A particle in a convex octagon

The vertices are A(0, 0), B(2, 0), C(5, 1), D(7, 2), E(10, 4), F(9, 8), G(8, 9) and H(1, 2). Bound the lowest eigenvalue λ of the continuum −∇² with hard walls.

Bounds are rounded outwards (lower ones down, upper ones up), and mean energies are rounded up. Gaps and errors come from the printed bounds.

Each side has a linear function d that vanishes on it, and a point's distance from it is d/|∇d|.

side | function | length | value at (7, 5) | length/distance
AB | d₁ = y | 2 | 5 | 2/5
BC | d₂ = 3y + 2 − x | √10 | 10 | 1
CD | d₃ = 2y + 3 − x | √5 | 6 | 5/6
DE | d₄ = 3y + 8 − 2x | √13 | 9 | 13/9
EF | d₅ = 44 − 4x − y | √17 | 11 | 17/11
FG | d₆ = 17 − x − y | √2 | 5 | 2/5
GH | d₇ = x + 1 − y | 7√2 | 3 | 14/3
HA | d₈ = 2x − y | √5 | 9 | 5/9

The area is S = 40.5, the perimeter P = 28.677, and the last column adds up to Q = 10.845. As 5d₄ + d₅ + 14d₇ = 98, the inradius is R ≤ 98/(5√13 + √17 + 14√2) ≤ 2.337. With j = 2.4048255… the first zero of J₀, the classical inequalities for convex regions give:

name | inequality | bound
Hersch | λ ≥ (π/2R)² | 0.4517
Makai | λ ≥ (πP/4S)² | 0.3092
Faber–Krahn | λ ≥ πj²/S | 0.4486
Pólya–Szegő | λ ≤ j²Q/2S | 0.7744
Pólya | λ ≤ (πP/2S)² | 1.238

Next, |∇ψ|² = (5/32)(∂xψ + 2∂yψ)² + (7/96)(3∂xψ − 2∂yψ)² + (1/48)(3∂xψ + 2∂yψ)². The longest chords in these directions are (21/5)×(1, 2) (between G and (19/5, 3/5)), (7/5)×(3, −2) (between E and (29/5, 34/5)) and (22/7)×(3, 2) (between A and (66/7, 44/7)). On a chord t×v, the squared derivative along v costs at least π²/t², so λ ≥ π²(125/14112 + 25/672 + 49/23232) ≥ 0.4754.

Barta's bound is the infimum of −∇²φ/φ for a positive φ. With φ = d₁^0.5 d₃^0.1 d₄^0.9 d₅^0.1 d₆^0.9 d₇ that ratio is

0.25/d₁² + 0.45/d₃² + 1.17/d₄² + 1.53/d₅² + 0.18/d₆² − 0.2/(d₁d₃) − 2.7/(d₁d₄) + 0.1/(d₁d₅) + 0.9/(d₁d₆) + 1/(d₁d₇) − 1.44/(d₃d₄) − 0.04/(d₃d₅) + 0.18/(d₃d₆) + 0.6/(d₃d₇) − 0.9/(d₄d₅) + 1.62/(d₄d₆) + 9/(d₄d₇) − 0.9/(d₅d₆) + 0.6/(d₅d₇).

Exact Bernstein coefficients on 24 triangles show it to be at least 0.448. At (7.5, 4.8), where d = (4.8, 8.9, 5.1, 7.4, 9.2, 4.7, 3.7, 10.2), it is 0.4492. This bound is below Hersch's.

Crouzeix–Raviart elements prove λ₂ ≥ 1.08, so Temple's bound is mean − variance/(1.08 − mean). The trial states are d₁d₂d₃d₄d₅d₆d₇d₈ times a polynomial. The mean energy and variance below belong to the polynomial that is best for Temple, and Rayleigh's upper bound has its own.

degree | terms | mean | variance | Temple | Rayleigh | gap/Rayleigh | time
0 | 1 | 1.108 | 0.892 | no bound | 1.108 | – | 8 ms
1 | 3 | 0.8802 | 0.387 | no bound | 0.8543 | – | 10 ms
2 | 6 | 0.8083 | 0.277 | no bound | 0.7730 | – | 10 ms
4 | 15 | 0.7719 | 0.241 | no bound | 0.7130 | – | 20 ms
6 | 28 | 0.76632 | 0.2125 | 0.0888 | 0.6903 | 87% | 30 ms
8 | 45 | 0.7651 | 0.1888 | 0.1655 | 0.6802 | 76% | 60 ms

Lehmann–Goerisch with 1246 quintic finite-element functions gives 0.6689318 ≤ λ ≤ 0.6689322. Measured from the latter, Temple's error at degree 8 is about 45 times Rayleigh's. At D, with 172.9°, ψ grows as r^1.04, but these polynomials as r².